The first electron miniband of a CdZnSe/ZnSe superlattice with eight layers in 23.8 nm

At zero in-plane momentum, an electron's envelope u(z) has H = −(d/dz) p (d/dz) + V, with p = (38.1/m) meV nm² for a relative mass m. These model layers repeat without end:

layer | material | d (nm) | V (meV) | m
1 | ZnSe | 2 | 250 | 0.16
2 | Cd0.3Zn0.7Se | 5 | 0 | 0.14
3 | ZnSe | 0.8 | 250 | 0.16
4 | Cd0.15Zn0.85Se | 5 | 120 | 0.15
5 | ZnSe | 1.2 | 250 | 0.16
6 | Cd0.3Zn0.7Se | 4 | 0 | 0.14
7 | ZnSe | 0.8 | 250 | 0.16
8 | Cd0.3Zn0.7Se | 5 | 0 | 0.14

Enclose miniband 1 for all Bloch vectors, in meV.

All bounds are rounded outwards (lower ones down, upper ones up). Widths, gaps and percentages come from the printed bounds.

A free (Neumann) cut lets u jump, so it can only lower the levels. A hard (Dirichlet) one forces u = 0, and can only raise them. Neither leaves any dependence on the Bloch vector. Cutting all eight interfaces leaves boxes with levels V + p(jπ/d)², from j = 0 if free and j = 1 if hard. Here p ≈ 238.1, 272.14, 238.1, 254.0, 238.1, 272.14, 238.1, 272.14 and pπ²/d² ≈ 587.5, 107.4, 3672, 100.3, 1632, 167.9, 3672, 107.4. Rounded outwards, the free levels start 0, 0 and the hard ones 108, 108.

Cutting through the middles of layers 1, 3, 5 and 7 leaves four wells.

between layers | lowest free levels ≥ | lowest hard levels ≤
1 and 3 | 33.81, 151.64 | 67.80, 270.85
3 and 5 | 137.97 | 189.29
5 and 7 | 38.68 | 105.70
7 and 1 | 33.81, 151.64 | 67.80, 270.85

Sorted, these put miniband 1 in [33.81, 67.80] and miniband 2 above 33.81, which doesn't separate them.

Each level is certified by a count. A layer's solution with end values u and w gives ⟨H − E⟩ = a(u² + w²) − 2buw, where q = √(|E − V|/p), a = pq cot qd and b = pq/sin qd (hyperbolic if E < V). Adding these forms gives an exact Schur complement, a cyclic matrix in which neighbouring interfaces couple by −b (the last by +b if u is antiperiodic). So the levels below E number Σ ⌊qd/π⌋, over layers with E > V, plus that matrix's negative pivots (Wittrick–Williams).

By Floquet theory the bottom of miniband 1 is the first periodic level. At E = 39.51, with p and q unrounded in the later columns:

layer | E − V | q | qd | a | b
1 | −210.49 | 0.9402 | 1.880 | 234.548 | 69.926
2 | 39.51 | 0.3810 | 1.905 | −36.021 | 109.772
3 | −210.49 | 0.9402 | 0.752 | 351.778 | 271.339
4 | −80.49 | 0.5629 | 2.815 | 144.015 | 17.199
5 | −210.49 | 0.9402 | 1.128 | 276.257 | 161.849
6 | 39.51 | 0.3810 | 1.524 | 4.845 | 103.807
7 | −210.49 | 0.9402 | 0.752 | 351.778 | 271.339
8 | 39.51 | 0.3810 | 1.905 | −36.021 | 109.772

From the interface before layer 1, the diagonal is 198.527, 198.527, 315.757, 495.793, 420.272, 281.102, 356.623, 315.757 and the corner entry −109.772. These rounded entries have pivots 199, 174, 246, 197, 419, 219, 307, 0.032, of the same signs as the exact ones, so the count is 0 + 0 = 0 and the bottom is above 39.51.

The top of miniband 1 is the first antiperiodic level. At E = 39.64:

layer | E − V | q | qd | a | b
1 | −210.36 | 0.9399 | 1.880 | 234.488 | 69.947
2 | 39.64 | 0.3817 | 1.908 | −36.445 | 110.073
3 | −210.36 | 0.9399 | 0.752 | 351.746 | 271.354
4 | −80.36 | 0.5625 | 2.812 | 143.903 | 17.224
5 | −210.36 | 0.9399 | 1.128 | 276.213 | 161.869
6 | 39.64 | 0.3817 | 1.527 | 4.592 | 103.966
7 | −210.36 | 0.9399 | 0.752 | 351.746 | 271.354
8 | 39.64 | 0.3817 | 1.908 | −36.445 | 110.073

From the interface before layer 1, the diagonal is 198.043, 198.043, 315.301, 495.649, 420.116, 280.805, 356.338, 315.301 and the corner entry 110.073. These rounded entries have pivots 198, 173, 245, 196, 419, 218, 307, −0.13, of the same signs as the exact ones, so the count is 0 + 1 = 1 and the top is below 39.64.

Bisecting on the same count gives the levels for each choice of cut:

cut at | bottom ≥ | top ≤ | excess over the last row's width | time
every interface | 0 | 108 | 9.1×10⁴% | –
every barrier | 33.81 | 67.80 | 2.8×10⁴% | 0.4 s
middle of layer 1 only | 38.15 | 42.65 | 3682% | 0.1 s on average
middle of layer 2 only | 38.96 | 40.43 | 1135% | –
middle of layer 3 only | 35.30 | 40.00 | 3850% | –
middle of layer 4 only | 39.512 | 39.632 | 0.84% | –
middle of layer 5 only | 37.04 | 40.99 | 3219% | –
middle of layer 6 only | 35.26 | 44.63 | 7774% | –
middle of layer 7 only | 35.8 | 47.5 | 9732% | –
middle of layer 8 only | 35.5 | 48.8 | 1.1×10⁴% | –
no cut | 39.512 | 39.631 | – | 0.1 s

The free cut in layer 3 loses about 4.2 at the bottom. Adding γu² just after it and subtracting γu² just before it changes nothing in the uncut crystal, but makes the bound 39.021 at γ = −85, 39.512 at γ = −170 and −269.827 at γ = −340 meV nm. These γ are chosen from the uncut crystal's edge state, as about half, once and twice its p(du/dz)/u ≈ −171 there.

With no cut, the bottom is also at most 39.513 and the top at least 39.630, so the width lies in [0.117, 0.119]. Miniband 2 starts in [49.432, 49.433], so the gap above lies in [9.801, 9.803].